Thermal correlation of the spin-½ anisotropic XY antiferromagnet in a field on the hyperkagome lattice at T = 12

The infinite hyperkagome lattice has sites A to F in each cell (x,y,z). The bonds are A–B(1,0,0), A–C, A–D, A–F(0,0,−1), B–C, B–E, B–F(−1,0,−1), C–D, C–E, D–E(0,−1,0), D–F, E–F(0,1,0) and their translates, where a bare letter means cell 0. Each site has Pauli matrices X, Y, Z, and H is the sum of 2 XᵢXⱼ + YᵢYⱼ over bonds and −3 Zᵢ over sites. Bound ⟨X₁X₂⟩, where spin 1 is on A and spin 2 is on B(1,0,0), in any equilibrium state at temperature T = 12 that has all of H's symmetries.

Bounds are rounded outwards (lower ones down, upper ones up), and the gaps between them come from the printed numbers.

In equilibrium no local operator a can lower the free energy, which gives the energy–entropy balance ⟨a†[H,a]⟩/T ≥ ⟨a†a⟩ ln(⟨a†a⟩/⟨aa†⟩). The right side is convex, and so at least its tangent (1 + t)⟨a†a⟩ − c⟨aa†⟩ whenever c ≥ eᵗ.

Number the nearby sites 3 = C, 4 = D, 5 = F(0,0,−1), 6 = C(1,0,0), 7 = E(1,0,0). Then [H, X₁] = −2iZ₁Y₂ − 2iZ₁Y₃ − 2iZ₁Y₄ − 2iZ₁Y₅ − 6iY₁ and [H, Z₁] = −4iY₁X₂ + 2iX₁Y₂ − 4iY₁X₃ + 2iX₁Y₃ − 4iY₁X₄ + 2iX₁Y₄ − 4iY₁X₅ + 2iX₁Y₅, and so on. Symmetry, with complex conjugation, reduces the averages needed below to m₁ = ⟨X₁X₂⟩, m₂ = ⟨Z₁⟩ and m₃ = ⟨Y₁Y₂⟩. Each inequality is scaled to whole numbers.

For a lower bound:
The positive operator (1 + X₂X₅)(1 + X₁X₅) gives 1 + 3m₁ ≥ 0.
So m₁ ≥ −1/3.

For an upper bound:
a = −iY₂ has ⟨a†a⟩ = 1, ⟨aa†⟩ = 1 and ⟨a†[H,a]⟩ = −16m₁ + 6m₂, and with t = 0, c = 1 gives −8m₁ + 3m₂ ≥ 0.
a = X₂ − iY₂ has ⟨a†a⟩ = 2 + 2m₂, ⟨aa†⟩ = 2 − 2m₂ and ⟨a†[H,a]⟩ = 12 − 16m₁ + 12m₂ − 8m₃, and with t = 1/2, c = 5/3 gives 2 − 2m₁ − 8m₂ − m₃ ≥ 0.
The positive operator (1 + Y₂Y₅)(1 + Y₁Y₅) gives 1 + 3m₃ ≥ 0.
Added with weights 8, 3, 1, these make 7 − 70m₁ ≥ 0. So m₁ ≤ 1/10.

Imposing this for every a on k connected sites, at 12 equally spaced t up to ±1.1, with stationarity and positive density matrices on k + 1 sites, is a semidefinite program. Gaps are relative to the size of the last interval's midpoint, −0.131.
k | shapes of k sites | unknown averages | m₁ ≥ | m₁ ≤ | gap | time
1 | 1 | 4 | −1.000 | 0.097 | 837% | 0.08 s
2 | 1 | 23 | −0.334 | −0.036 | 227% | 0.2 s
3 | 3 | 139 | −0.185 | −0.077 | 82% | 5 s

At k = 3, the range is [−0.334, 0.906] without the balance inequalities, [−0.306, −0.072] with only the negative t, [−0.186, −0.068] with only the positive t, and [−0.189, −0.075] with four t up to ±0.9. Leaving out stationarity gives [−0.186, −0.071]. At other temperatures, with the t spaced to suit, it is [−0.045, −0.034] at T = 48, [−0.095, −0.056] at T = 24, [−0.281, −0.081] at T = 6 and [−0.301, −0.072] at T = 3.